Random springs in a harmonic fishbone chain: the zero-point energy

Atoms of mass 1 on the infinite fishbone chain (a backbone of A sites, each with two B sites hanging from it) have one displacement x each. An A site (1/3 of all) has 2 backbone bonds and 2 side bonds, and a B site has 1 side bond. A bond costs ½K(x_i − x_j)², with K = 1 (backbone) and 2 (side), and each site has a tether 2x². Independently, with probability 1/2, each side bond has its stiffness multiplied by 1/9.
Bound the quantum ground-state energy per atom, e, with ħ = 1.

Bounds and ranges, including those in percent, are rounded outwards (lower ends down, upper ends up). Gaps and other percentages come from the printed bounds.

Let ξ = 1 or 1/9 be the factor on a side bond's stiffness, so that ξ_k = ⟨ξᵏ⟩ = 5/9, 41/81, 365/729, 3281/6561. With D the force-constant matrix in mass-weighted coordinates, e = ½ tr √D per atom. This is 1.325942 to 1.325943 if every ξ = 1, and 1.105070 to 1.105071 if every ξ = 1/9. It is jointly concave in the ξ's and, as a trace norm, jointly convex in their square roots. By Jensen's inequality, the uniform crystal with ξ = 5/9 gives e ≤ 1.2233, and that with ξ = 4/9 = ⟨√ξ⟩² gives e ≥ 1.1954. Raising one ξ lowers D^(−1/2), and with it the slope of e in any other, so e is also concave in the probability. Two pure domains thus give e ≥ 1/2 × 1.325942 + 1/2 × 1.105070 ≥ 1.2155.

At most μ₀ = 1 mode per atom can have ω > 0. The moments μ_k = tr Dᵏ per atom are sums over closed walks on the springs. Staying on one has the weight K(1/m_i + 1/m_j), and stepping to another at the same atom ±K/m (a tether is a spring with one end fixed). Using one side bond j times brings a factor ξ_j:
μ₁ = 14/3 + (8/3)ξ₁ = 166/27
μ₂ = 70/3 + (80/3)ξ₁ + (32/3)ξ₂ + (8/3)ξ₁² = 1198/27
μ₃ = 380/3 + 216ξ₁ + 160ξ₂ + 48ξ₁² + (128/3)ξ₃ + 32ξ₁ξ₂ = 815380/2187
μ₄ = 2246/3 + (5056/3)ξ₁ + (5056/3)ξ₂ + (1856/3)ξ₁² + (2560/3)ξ₃ + (2176/3)ξ₁ξ₂ + (512/3)ξ₄ + (512/3)ξ₁ξ₃ + 96ξ₂² = 23079074/6561

Now 2e sums ω over the modes, and μ_k sums ω²ᵏ. By Hölder's inequality, e ≤ ½√(μ₀μ₁) ≤ 1.2398 and e ≥ ½√(μ₁³/μ₂) ≥ 1.1443. Polynomials that are nonnegative for ω ≥ 0 and have no odd power beyond ω, summed over the modes, do better:
(ω − 2)²(ω − 3)²(ω² + 10ω + 31) = ω⁶ − 32ω⁴ + 583ω² − 1500ω + 1116 ≥ 0, so 3000e ≤ 1116μ₀ + 583μ₁ − 32μ₂ + μ₃, or e ≤ 1.2178.
ω(ω − 2)²(ω − 3)²(31ω³ + 310ω² + 1111ω + 1500) = 31ω⁸ − 842ω⁶ + 8623ω⁴ − 50004ω² + 54000ω ≥ 0, so 108000e ≥ 50004μ₁ − 8623μ₂ + 842μ₃ − 31μ₄, or e ≥ 1.2009.

Such polynomials with n double roots need the moments up to μ_2n, and the best roots are Gauss nodes. The moments are exact, from an expansion in the fluctuations of ξ with the listed number of terms.
n | μ_2n/μ_(2n−1) | terms | e ≥ | e ≤ | gap/upper bound | seconds from n − 1 to n
2 | 9.43 | 46 | 1.2128 | 1.2170 | 0.35% | 0.002
3 | 10.7 | 142 | 1.216187 | 1.216454 | 0.022% | 0.002
4 | 11.2 | 396 | 1.216417 | 1.216432 | 0.0012% | 0.003
5 | 11.5 | 1004 | 1.216429 | 1.216431 | 0.00016% | 0.004
In all, 1.216429 ≤ e ≤ 1.216431.

The random mixture lies 0.075% to 0.077% above two pure domains. At other probabilities, with n = 14:
probability | μ₁ | μ₂ | e ≥ | e ≤ | excess over domains
0.1 | 958/135 | 59.456 | 1.304186 | 1.304187 | 0.025% to 0.026%
0.25 | 182/27 | 13054/243 | 1.271415 | 1.271416 | 0.054% to 0.055%
0.75 | 50/9 | 2858/81 | 1.160983 | 1.160984 | 0.059% to 0.060%
0.9 | 5.2 | 20222/675 | 1.127492 | 1.127493 | 0.029% to 0.030%